A lower bound worked in full for CS₂⁻ with S1–C–S2 at 105°, (5e, 4o)

The model geometry is C2v, with these bond lengths in Å: each C–S 1.64. Angle: S1–C–S2 143°. From there the angle S1–C–S2 is set to 105°. H is the Coulomb Hamiltonian of 5 electrons in the 4 natural orbitals of a ²A₁ CASSCF/cc-pVDZ solution, with 17 inner orbitals (8 a₁, 1 a₂, 1 b₁, 7 b₂) kept full.

Orbitals (C2v labels; main atomic weights):
1 (a₂): nonbonding π; S 3p 99%
2 (b₁): π(C–S); S 3p 60%, C 2p 39%
3 (a₁): in-plane π*(C–S); C 2p 57%, S 3p 25%
4 (b₁): π*(C–S); C 2p 57%, S 3p 39%

With E_pq = Σ_σ a†_pσ a_qσ, and leaving out the constant energy of the nuclei and inner orbitals, H = Σ h_pq E_pq + ½ Σ (pq|rs)(E_pq E_rs − δ_qr E_ps). The integrals below, rounded to whole millihartrees (mEh), define this finite model, whose lower bounds say nothing about the continuum. Those not related to them by permutation symmetry are zero.
h₁₁ = −1215, h₂₂ = −1471, h₃₃ = −1377, h₄₄ = −1196, h₂₄ = −131
(11|11) = 325, (22|22) = 356, (33|33) = 469, (44|44) = 376, (11|22) = 310, (11|33) = 262, (11|44) = 303, (22|33) = 335, (22|44) = 354, (33|44) = 364
(12|12) = 87, (13|13) = 4, (14|14) = 67, (23|23) = 11, (24|24) = 83, (34|34) = 21
(11|24) = −26, (12|14) = −70, (22|24) = 43, (23|34) = 11, (24|33) = 86, (24|44) = 58

Enclose its lowest doublet energy E by a trial state and a certificate short enough to check.

Energy bounds are rounded outwards (lower ones down, upper ones up), and floors on eigenvalues and the certificate's constant are rounded down. Gaps come from the printed energies.

The determinant Φ with occupations |2210⟩ has E₀ = 2h₁₁ + 2h₂₂ + h₃₃ + (11|11) + (22|22) + 4(11|22) + 2(11|33) + 2(22|33) − 2(12|12) − (13|13) − (23|23) = −3823. These orthogonal functions have its spin:
E₄₂²Φ/2, with coupling to Φ (24|24) = 83, lies −2h₂₂ + 2h₄₄ − (22|22) + (44|44) − 4(11|22) + 4(11|44) − 2(22|33) + 2(33|44) + 2(12|12) − 2(14|14) + (23|23) − (34|34) = 630 above it
E₄₁²Φ/2, with coupling to Φ (14|14) = 67, lies −2h₁₁ + 2h₄₄ − (11|11) + (44|44) − 4(11|22) − 2(11|33) + 4(22|44) + 2(33|44) + 2(12|12) + (13|13) − 2(24|24) − (34|34) = 460 above it
E₃₂E₄₃Φ, with squared norm 2 and coupling to Φ −h₂₄ − 2(11|24) + (12|14) − (22|24) + 2(23|34) − (24|33) = 6
On Φ and these, H − E₀ has the lower triangle [0; 83, 630; 67, 87, 460; 6, −42, −70, 556]. The coefficients 1, −0.11, −0.12, −0.03 give E ≤ −3823 − 18.437/1.0283 ≤ −3840.92. Full CI, which is numerically exact, gives E ≤ −3841.155, so the correlation energy E₀ − E is 18.155 mEh.

On 5 electrons, H is a sum over pairs of K = (h + h′)/4 + v, where h and h′ act on the pair's two electrons and v is their repulsion. A doublet has on average 4 singlet and 6 triplet pairs. Each costs at least K's lowest eigenvalue for its spin (the D condition). The normalized pair 11 has 2×(−1215)/4 + 325 = −282.5, and 12 has (−1215 − 1471)/4 + 310 ± 87. Here are K's blocks, as rounded lower triangles, each with a floor on its eigenvalues that was proved by exact elimination.
Singlet 11, 22, 24, 33, 44: [−282.5; 87.0, −379.5; −99.0, 14.5, −229.8; 4.0, 11.0, 15.6, −219.5; 67.0, 83.0, 35.7, 21.0, −222.0] ≥ −452.2
Singlet 12, 14: [−274.5; −128.8, −232.8] ≥ −384.2
Singlet 13: −382.0
Singlet 23, 34: [−366.0; 64.3, −258.3] ≥ −396.1
Triplet 12, 14: [−448.5; 11.3, −366.8] ≥ −450.1
Triplet 13: −390.0
Triplet 23, 34: [−388.0; −42.3, −300.3] ≥ −405.1
Triplet 24: at least −395.8
So E ≥ −4×452.2 − 6×450.1 = −4509.4, a gap of 3681% of the correlation energy.

Holes give the Q condition. The full shell has the Fock elements F₁₁ = −1215 + 325 + 2×310 − 87 + 2×262 − 4 + 2×303 − 67 = 702, F₂₂ = −1471 + 356 + 2×310 − 87 + 2×335 − 11 + 2×354 − 83 = 702, F₃₃ = −1377 + 469 + 2×262 − 4 + 2×335 − 11 + 2×364 − 21 = 978, F₄₄ = −1196 + 376 + 2×303 − 67 + 2×354 − 83 + 2×364 − 21 = 1051 and F₂₄ = 149, and the energy tr(h + F) = −1826. Its 3 holes have −F for h and the same repulsion, and form 1.5 singlet and 1.5 triplet pairs.
Singlet 11, 22, 24, 33, 44: [−377.0; 87.0, −346.0; −99.0, −44.5, −439.5; 4.0, 11.0, 15.6, −509.0; 67.0, 83.0, −23.3, 21.0, −675.0] ≥ −703.2
Singlet 12, 14: [−305.0; −170.5, −506.5] ≥ −603.8
Singlet 13: −574.0
Singlet 23, 34: [−494.0; 22.5, −629.5] ≥ −633.2
Triplet 12, 14: [−479.0; −30.5, −640.5] ≥ −646.1
Triplet 13: −582.0
Triplet 23, 34: [−516.0; −0.5, −671.5] ≥ −671.6
Triplet 24: −605.5
So E ≥ −1826 − 1.5×703.2 − 1.5×671.6 = −3888.2, a gap of 259%.

Subtracting squares first does better. Let γ_pq = ⟨E_pq⟩ and Γ_pq,rs = Σ_στ ⟨a†_pσ a†_qτ a_sτ a_rσ⟩ = Γ_qp,sr = Γ_rs,pq in a real state, so that ⟨H⟩ = Σ h_pq γ_pq + ½ Σ (pr|qs) Γ_pq,rs. ‖B‖² is ⟨B†B⟩ summed over any spin components, P†_pq = a†_p↑a†_q↓ + a†_q↑a†_p↓ (one term if p = q), and σ_pq = a†_p σ a_q with Pauli's matrices.
s₁ = ‖P†₁₂ − 0.8P†₁₄‖² = 3.28 − 1.64γ₁₁ − γ₂₂ − 0.64γ₄₄ + 1.6γ₂₄ + Γ₁₂,₁₂ + Γ₁₂,₂₁ + 0.64Γ₁₄,₁₄ + 0.64Γ₁₄,₄₁ − 1.6Γ₁₂,₁₄ − 1.6Γ₁₂,₄₁
s₂ = ‖P†₁₁ − 0.58P†₂₄ + 0.11P†₄₄‖² = 1.6849 − γ₁₁ − 0.3364γ₂₂ − 0.3485γ₄₄ + 0.1276γ₂₄ + 0.5Γ₁₁,₁₁ + 0.3364Γ₂₄,₂₄ + 0.3364Γ₂₄,₄₂ + 0.00605Γ₄₄,₄₄ − 1.16Γ₁₁,₂₄ + 0.11Γ₁₁,₄₄ − 0.1276Γ₂₄,₄₄
s₃ = ‖σ₂₂ + 0.07σ₁₁‖² = 0.0147γ₁₁ + 3γ₂₂ − 0.0147Γ₁₁,₁₁ − 0.14Γ₁₂,₁₂ − 0.28Γ₁₂,₂₁ − 3Γ₂₂,₂₂
s₄ = ‖P†₂₂ + 0.31P†₁₁ + 0.16P†₄₄ + 0.04P†₃₃‖² = 1.1233 − 0.0961γ₁₁ − γ₂₂ − 0.0016γ₃₃ − 0.0256γ₄₄ + 0.04805Γ₁₁,₁₁ + 0.5Γ₂₂,₂₂ + 0.0008Γ₃₃,₃₃ + 0.0128Γ₄₄,₄₄ + 0.31Γ₁₁,₂₂ + 0.0124Γ₁₁,₃₃ + 0.0496Γ₁₁,₄₄ + 0.04Γ₂₂,₃₃ + 0.16Γ₂₂,₄₄ + 0.0064Γ₃₃,₄₄
s₅ = ‖−0.99E₂₄ − 0.95E₃₃ − 0.12E₄₂ + 1‖² = 1 + 0.0144γ₂₂ − 0.9975γ₃₃ + 0.9801γ₄₄ − 2.22γ₂₄ + 0.9945Γ₂₄,₄₂ + 0.9025Γ₃₃,₃₃ + 0.2376Γ₂₂,₄₄ + 2.109Γ₂₃,₄₃
s₆ = ‖σ₄₄ − 0.22σ₂₄‖² = 3.1452γ₄₄ − 0.0968Γ₂₄,₂₄ − 0.0484Γ₂₄,₄₂ − 3Γ₄₄,₄₄ + 1.32Γ₂₄,₄₄
s₇ = ‖P†₃₃ − 0.14P†₁₁ − 0.02P†₄₄ + 0.01P†₂₂‖² = 1.0201 − 0.0196γ₁₁ − 0.0001γ₂₂ − γ₃₃ − 0.0004γ₄₄ + 0.0098Γ₁₁,₁₁ + 0.00005Γ₂₂,₂₂ + 0.5Γ₃₃,₃₃ + 0.0002Γ₄₄,₄₄ − 0.0014Γ₁₁,₂₂ − 0.14Γ₁₁,₃₃ + 0.0028Γ₁₁,₄₄ + 0.01Γ₂₂,₃₃ − 0.0002Γ₂₂,₄₄ − 0.02Γ₃₃,₄₄
s₈ = ‖P†₁₁ − 0.33P†₂₂ + 0.14P†₃₃ + 0.1P†₄₄‖² = 1.1385 − γ₁₁ − 0.1089γ₂₂ − 0.0196γ₃₃ − 0.01γ₄₄ + 0.5Γ₁₁,₁₁ + 0.05445Γ₂₂,₂₂ + 0.0098Γ₃₃,₃₃ + 0.005Γ₄₄,₄₄ − 0.33Γ₁₁,₂₂ + 0.14Γ₁₁,₃₃ + 0.1Γ₁₁,₄₄ − 0.0462Γ₂₂,₃₃ − 0.033Γ₂₂,₄₄ + 0.014Γ₃₃,₄₄
s₉ = ‖P†₁₄ + 0.8P†₁₂‖² = 3.28 − 1.64γ₁₁ − 0.64γ₂₂ − γ₄₄ − 1.6γ₂₄ + 0.64Γ₁₂,₁₂ + 0.64Γ₁₂,₂₁ + Γ₁₄,₁₄ + Γ₁₄,₄₁ + 1.6Γ₁₂,₁₄ + 1.6Γ₁₂,₄₁
s₁₀ = ‖P†₂₄ + 0.57P†₁₁ + 0.12P†₄₄‖² = 2.3393 − 0.3249γ₁₁ − γ₂₂ − 1.0144γ₄₄ − 0.24γ₂₄ + 0.16245Γ₁₁,₁₁ + Γ₂₄,₂₄ + Γ₂₄,₄₂ + 0.0072Γ₄₄,₄₄ + 1.14Γ₁₁,₂₄ + 0.0684Γ₁₁,₄₄ + 0.24Γ₂₄,₄₄

In ⟨H⟩ − 91.2s₁ − 122s₂ − 36.6s₃ − 278s₄ − 29s₅ − 39.6s₆ − 23s₇ − 11s₈ − 3s₉ − 3s₁₀, these coefficients change:
constant: −3.28×91.2 − 1.6849×122 − 1.1233×278 − 29 − 1.0201×23 − 1.1385×11 − 3.28×3 − 2.3393×3 ≥ −898.82
γ₁₁: −1215 + 1.64×91.2 + 122 − 0.0147×36.6 + 0.0961×278 + 0.0196×23 + 11 + 1.64×3 + 0.3249×3 ≈ −899.91
γ₂₂: −1471 + 91.2 + 0.3364×122 − 3×36.6 + 278 − 0.0144×29 + 0.0001×23 + 0.1089×11 + 0.64×3 + 3 ≈ −1164.86
γ₃₃: −1377 + 0.0016×278 + 0.9975×29 + 23 + 0.0196×11 ≈ −1324.41
γ₄₄: −1196 + 0.64×91.2 + 0.3485×122 + 0.0256×278 − 0.9801×29 − 3.1452×39.6 + 0.0004×23 + 0.01×11 + 3 + 1.0144×3 ≈ −1234.81
γ₂₄: −262 − 1.6×91.2 − 0.1276×122 + 2.22×29 + 1.6×3 + 0.24×3 ≈ −353.59
Γ₁₁,₁₁: 162.5 − 0.5×122 + 0.0147×36.6 − 0.04805×278 − 0.0098×23 − 0.5×11 − 0.16245×3 ≈ 82.47
Γ₁₂,₁₂: 310 − 91.2 + 0.14×36.6 − 0.64×3 ≈ 222
Γ₁₂,₂₁: 87 − 91.2 + 0.28×36.6 − 0.64×3 ≈ 4.13
Γ₁₄,₁₄: 303 − 0.64×91.2 − 3 ≈ 241.63
Γ₁₄,₄₁: 67 − 0.64×91.2 − 3 ≈ 5.63
Γ₂₂,₂₂: 178 + 3×36.6 − 0.5×278 − 0.00005×23 − 0.05445×11 ≈ 148.2
Γ₂₄,₂₄: 354 − 0.3364×122 + 0.0968×39.6 − 3 ≈ 313.79
Γ₂₄,₄₂: 83 − 0.3364×122 − 0.9945×29 + 0.0484×39.6 − 3 ≈ 12.04
Γ₃₃,₃₃: 234.5 − 0.0008×278 − 0.9025×29 − 0.5×23 − 0.0098×11 ≈ 196.5
Γ₄₄,₄₄: 188 − 0.00605×122 − 0.0128×278 + 3×39.6 − 0.0002×23 − 0.005×11 − 0.0072×3 ≈ 302.42
Γ₁₁,₂₂: 87 − 0.31×278 + 0.0014×23 + 0.33×11 ≈ 4.48
Γ₁₁,₂₄: −140 + 1.16×122 − 1.14×3 = −1.9
Γ₁₁,₃₃: 4 − 0.0124×278 + 0.14×23 − 0.14×11 ≈ 2.23
Γ₁₁,₄₄: 67 − 0.11×122 − 0.0496×278 − 0.0028×23 − 0.1×11 − 0.0684×3 ≈ 38.42
Γ₁₂,₁₄: −52 + 1.6×91.2 − 1.6×3 = 89.12
Γ₁₂,₄₁: −140 + 1.6×91.2 − 1.6×3 = 1.12
Γ₂₂,₃₃: 11 − 0.04×278 − 0.01×23 + 0.0462×11 ≈ 0.16
Γ₂₂,₄₄: 83 − 0.16×278 − 0.2376×29 + 0.0002×23 + 0.033×11 ≈ 32
Γ₂₃,₄₃: 172 − 2.109×29 ≈ 110.84
Γ₂₄,₄₄: 116 + 0.1276×122 − 1.32×39.6 − 0.24×3 ≈ 78.58
Γ₃₃,₄₄: 21 − 0.0064×278 + 0.02×23 − 0.014×11 ≈ 19.53
Sharing each, unrounded, among its equal moments gives new integrals, and a new K.
Singlet 11, 22, 24, 33, 44: [−285.02; 4.48, −286.03; −1.34, −1.69, −274.09; 2.23, 0.16, 15.56, −269.21; 38.42, 32.00, −6.94, 19.53, −12.56] ≥ −290.35
Singlet 12, 14: [−290.06; 0.92, −286.42] ≥ −290.28
Singlet 13: at least −290.09
Singlet 23, 34: [−276.32; 22.22, −254.81] ≥ −290.26
Triplet 12, 14: [−298.32; −0.20, −297.68] ≥ −298.38
Triplet 13: at least −298.09
Triplet 23, 34: [−298.32; −0.22, −296.81] ≥ −298.36
Triplet 24: at least −298.16
So E ≥ −898.82 − 4×290.35 − 6×298.38 = −3850.50, a gap of 51%, and with the short trial state −3850.50 ≤ E ≤ −3840.92.

What each square buys, with the weights optimized afresh each time:
square | E ≥ with those up to it | E ≥ with all but it
s₁ | −4212 | −4114
s₂ | −4147 | −3946.4
s₃ | −4108 | −4094
s₄ | −3961.1 | −4093
s₅ | −3884.8 | −3916.7
s₆ | −3871.2 | −3883.6
s₇ | −3857.2 | −3871.2
s₈ | −3853.8 | −3852.2
s₉ | −3850.4 | −3853.5
s₁₀ | −3849.6 | −3850.4

A semidefinite program over all squares of aa, a†a† and a†a (DQG) certifies −3842.298 (a gap of 6.3%, in 0.07 s). Adding T1 and T2′, the sums of two squares of cubic operators whose three-electron terms cancel, gives −3841.156 (exact but for rounding).